Free energy of the spin-½ transverse-field Ising antiferromagnet on the cubic net of linked octahedra at T = 2

The infinite cubic net of linked octahedra has sites A to F in each cell (x,y,z). The bonds are A–B, A–C, A–D, A–E, A–F(0,0,−1), B–C, B–D, B–E(0,−1,0), B–F, C–D(−1,0,0), C–E, C–F, D–E, D–F, E–F and their translates, where a bare letter means cell 0. Each site has Pauli matrices X, Y, Z, and H is the sum of XᵢXⱼ over bonds and −2 Zᵢ over sites. Bound f = −T ln tr e^(−H/T) per site.

Bounds are rounded outwards (lower ones down, upper ones up). Gaps and their scale Δ come from the printed numbers, and Δ is rounded up.

Cover the lattice with copies of a tile of N sites. The product of their Gibbs states gives Nf ≤ −T ln tr e^(−H_tile/T) + ⟨cut bonds⟩ (Gibbs–Bogoliubov).

The tile 1 = A, 2 = B, 3 = C, 4 = D, 5 = E, 6 = F has the trace e^(6.56) + 2e^(5.35) + 3e^(4.27) + 2e^(3.76) + 3e^(3.24) + … ≈ 1635.4, and the cut bonds average zero, so f ≤ −2.4665.

Now order the sites by z, then y, then x, then letter. Give each a shield, a few earlier sites, and let h be its bonds to earlier sites plus its field. By strong subadditivity, f is at least the mean over sites of ⟨h⟩ − T[S(site and shield) − S(shield)]. Each term alone is at least −T ln λmax(R), where R is e^(−h/T) traced over the site.
A has the earlier neighbour F(0,0,−1), and R = 3.386. Its shield then grows by D(−1,0,0), E(0,−1,0), F(0,1,−1).
B has the earlier neighbours A, E(0,−1,0), and R has eigenvalues 3.086 (×2), 4.356 (×2). Its shield then grows by D(−1,0,0), E(1,−1,0).
C has the earlier neighbours B, A, D(−1,0,0), and R has eigenvalues 3.386 (×6), 6.231 (×2). Its shield then grows by F(0,1,−1).
D has the earlier neighbours B, A, and R has eigenvalues 3.086 (×2), 4.356 (×2). Its shield then grows by C, E(1,−1,0).
E has the earlier neighbours D, C, A, and R has eigenvalues 3.386 (×6), 6.231 (×2). Its shield then grows by B.
F has the earlier neighbours E, D, C, B, and R has eigenvalues 3.086 (×6), 4.356 (×8), 9.463 (×2).
So −(1/3) ln(3.386 × 4.356 × 6.231 × 4.356 × 6.231 × 9.463) gives f ≥ −3.36. The Markov entropy decomposition instead minimizes that mean over density matrices that agree wherever their images under H's symmetries overlap, with shields grown to k sites. Its gap to the best tiling's f ≤ −2.4665 is given relative to Δ = 1.17, the most that the best lower bound lets f lie below −T ln 2.
k | unknown averages | f ≥ | gap/Δ | time
1 | 86 | −2.6159 | 13% | 0.7 s
2 | 96 | −2.6135 | 13% | 0.5 s
3 | 140 | −2.5620 | 8.2% | 0.7 s
4 | 808 | −2.5545 | 7.5% | 7 s

These are some uncertified averages in the density matrices that attain those bounds, with a dash where none of them holds the sites.
average | k = 1 | k = 2 | k = 4
⟨XX⟩ on A, B | −0.226 | −0.227 | −0.201
⟨XX⟩ on A, F(0,0,−1) | −0.377 | −0.379 | −0.345
⟨Z⟩ on A | 0.636 | 0.635 | 0.658
⟨XX⟩ on A, D(−1,0,0) | 0.304 | 0.284 | 0.127
⟨XX⟩ on F(0,0,−1), D(−1,0,0) | – | −0.556 | −0.209
⟨XX⟩ on D, C | 0.650 | 0.652 | 0.251

With translations as the only lattice symmetry, k = 3 gives −2.5774. For comparison, the high-temperature series −T ln 2 − (13/4)T⁻¹ + (4/3)T⁻² + (19/8)T⁻³ is no bound. It is set beside the bounds on f here.
T | k = 3 ≥ | tiles ≤ | series
8 | −5.929 | −5.896 | −5.926
4 | −3.482 | −3.421 | −3.465
2 | −2.562 | −2.466 | −2.381
1 | −2.342 | −2.219 | −0.235
1/2 | −2.333 | −2.187 | 17.487